Pairing of 17 active spin-½ fermions in momentum shells of a periodic square: quasi-spin bounds

Above six frozen levels, the model keeps five levels at ε = 0, 1, 4, 7, 8 (in model units), with room for 4, 8, 8, 4, 8 time-reversed pairs. Of the 17 spin-½ fermions, one in level 1 stays unpaired (seniority 1), and its fixed energy 0 is left out. With p_j pairs in level j, and S₊ = Σ S_j₊ creating a pair in any state,
H = 2 p₂ + 8 p₃ + 14 p₄ + 16 p₅ − G S₊S₋, G = 0.15.
Bound the lowest energy E in this sector.

Bounds are rounded outwards (lower ones down, upper ones up), and the terms that go into them to the safe side. Gaps come from the printed numbers, unless stated otherwise.

Blocking leaves Ω = 3, 8, 8, 4, 8 places for 8 pairs. The levels are quasi-spins 3/2, 4, 4, 2, 4, with S_j₊S_j₋ = p_j(Ω_j − p_j + 1). The Fermi sea p = (3, 5, 0, 0, 0) gives E ≤ 10 − 0.15·(3·1 + 5·4) = 6.55. The total quasi-spin is ≤ 31/2, so its Casimir gives S₊S₋ ≤ 8·24 = 192 and E ≥ 10 − 0.15·192 = −18.8. The state φ that attains 192 fills each level to 8/31, and has energy (8/31)·264 − 28.8 ≤ 39.330.

Pair vibrations (RPA). Close the lowest two levels, with eleven pairs and energy 16. Let b = S_j₋/√Ω_j above and S_j₊/√Ω_j below. Then b†b is at most the number of excitations and [b, b†] ≤ 1, so Bogoliubov's sum of squares for true bosons, if stable, still bounds H from below. Give the bosons the coupling 0.13, and bound the other 0.02 of G by the Casimir. The modes solve
3/z + 8/(z − 2) + 8/(8 − z) + 4/(14 − z) + 8/(16 − z) = 1/0.13.
At z = 4.0831 the left side is at most 0.73474 + 3.84044 + 2.04244 + 0.40336 + 0.67132 < 1/0.13, so this chemical potential is stable, and the roots below that are ≤ 0.2852 and 4.0831. Their shifts from the closed levels give the zero-point energy, and the three missing pairs count at the chemical potential, so E ≥ 16 − 3·4.0831 − (0.2852 − 0) − (4.0831 − 2) − 0.02·192 ≥ −2.458.

Two-level pieces. Write H as a sum of four pieces, each with one step of the spectrum and a share of G, so that E is at least the sum of their minima. With q pairs above level k, a piece is tridiagonal in q, for two quasi-spins that Perron–Frobenius makes maximal.
k | piece | quasi-spins | q | lowest ≥
1 | 2 q − 0.0015 S₊S₋ | 3/2, 14 | 5 to 8 | 9.8150
2 | 6 q − 0.1305 S₊S₋ | 11/2, 10 | 0 to 8 | −7.5851
3 | 6 q − 0.0165 S₊S₋ | 19/2, 6 | 0 to 8 | −1.6373
4 | 2 q − 0.0015 S₊S₋ | 23/2, 4 | 0 to 8 | −0.1932
Piece 1 has diagonal (9.8155, 11.787, 13.7645, 15.748) and off-diagonal −0.0015·(√414, √616, √504). Shifted by −9.8150, its pivots are 0.000500, 0.109, 3.94, 5.9 > 0.
Summing all four, E ≥ 0.399.

Cauchy–Schwarz. With weights w = 0.19, 0.47, 0.2, 0.05, 0.09 of sum 1, S₊S₋ ≤ Σ S_j₊S_j₋/w_j, so H ≥ Σ f_j(p_j) with convex f_j:
f₁ = −(0.15/0.19) p(4 − p), increments −2.368, −0.789, 0.789
f₂ = 2 p − (0.15/0.47) p(9 − p), increments −0.553, 0.085, 0.723, 1.362, 2.000, 2.638, 3.277, 3.915
f₃ = 8 p − (0.15/0.2) p(9 − p), increments 2.000, 3.500, 5.000, 6.500, 8.000, 9.500, 11.000, 12.500
f₄ = 14 p − (0.15/0.05) p(5 − p), increments 2.000, 8.000, 14.000, 20.000
f₅ = 16 p − (0.15/0.09) p(9 − p), increments 2.667, 6.000, 9.333, 12.667, 16.000, 19.333, 22.667, 26.000
The 8 smallest increments end at 2.000 (next: 2.000) and give p = (3, 5, 0, 0, 0), so E ≥ −2.3685 + 3.617 + 0 + 0 + 0 ≥ 1.248.

Barta. No off-diagonal element of H is positive, so E is at least the least local energy Hψ/ψ of any ψ > 0. With the amplitude Π x_j^p_j on each placement of the 8 pairs, Hψ/ψ = Σ 2ε_j p_j − G[8 + (Σ p_j/x_j)(Σ (Ω_j − p_j) x_j)]. For x = 1, 0.54, 0.164, 0.0979, 0.0864, the five lowest of the 390 fillings p and the highest are
(0, 0, 8, 0, 0): 64 − 0.15·(8 + 48.7805·8.4028) ≥ 1.316
(3, 5, 0, 0, 0): 10 − 0.15·(8 + 12.2593·4.0148) ≥ 1.417
(0, 0, 0, 4, 4): 120 − 0.15·(8 + 87.1544·8.9776) ≥ 1.434
(0, 0, 0, 3, 5): 122 − 0.15·(8 + 88.5139·8.9891) ≥ 1.450
(0, 0, 0, 2, 6): 124 − 0.15·(8 + 89.8735·9.0006) ≥ 1.462
(3, 0, 0, 0, 5): 80 − 0.15·(8 + 60.8704·6.2828) ≥ 21.434
So E ≥ 1.316.

The projected BCS state (S₁₊ + 0.5 S₂₊ + 0.087 S₃₊ + 0.044 S₄₊ + 0.038 S₅₊)⁸|blocked⟩/8! has a squared norm of about 0.119, the t⁸ coefficient of (1 + t)³ (1 + 0.25 t)⁸ (1 + 0.007569 t)⁸ (1 + 0.001936 t)⁴ (1 + 0.001444 t)⁸. It has ⟨p⟩ ≈ 2.63, 4.96, 0.308, 0.0402, 0.0601 and, from unrounded values, Σ 2ε_j⟨p_j⟩ ≤ 13.90845 and ⟨S₊S₋⟩ ≥ 66.87102, so E ≤ 13.90845 − 0.15·66.87102 ≤ 3.8778. Barta's least and greatest local energies Hψ/ψ for a converged ψ > 0 (390 components, 30 ms) give 3.8449 ≤ E ≤ 3.8450, with ⟨p⟩ ≈ 2.64, 4.95, 0.305, 0.0409, 0.0605. That upper bound is a gain of 2.705 on the sea, of which this projected state misses 1.2%.

The column G = 0.15 gives the gap from each lower bound above to 3.8450, as a share of that gain. The other two use their own gains, and retuned, unrounded bounds.
method | G = 0.0375 | G = 0.15 | G = 0.6 | time
Casimir | 5141% | 837% | 84% | <1 ms
bosons | 420% | 233% | 55% | 0.1 s
two-level pieces | 324% | 127% | 8.9% | 0.1 s
Cauchy–Schwarz | 490% | 96% | 30% | 60 ms
Barta | 242% | 93% | 5.5% | 40 ms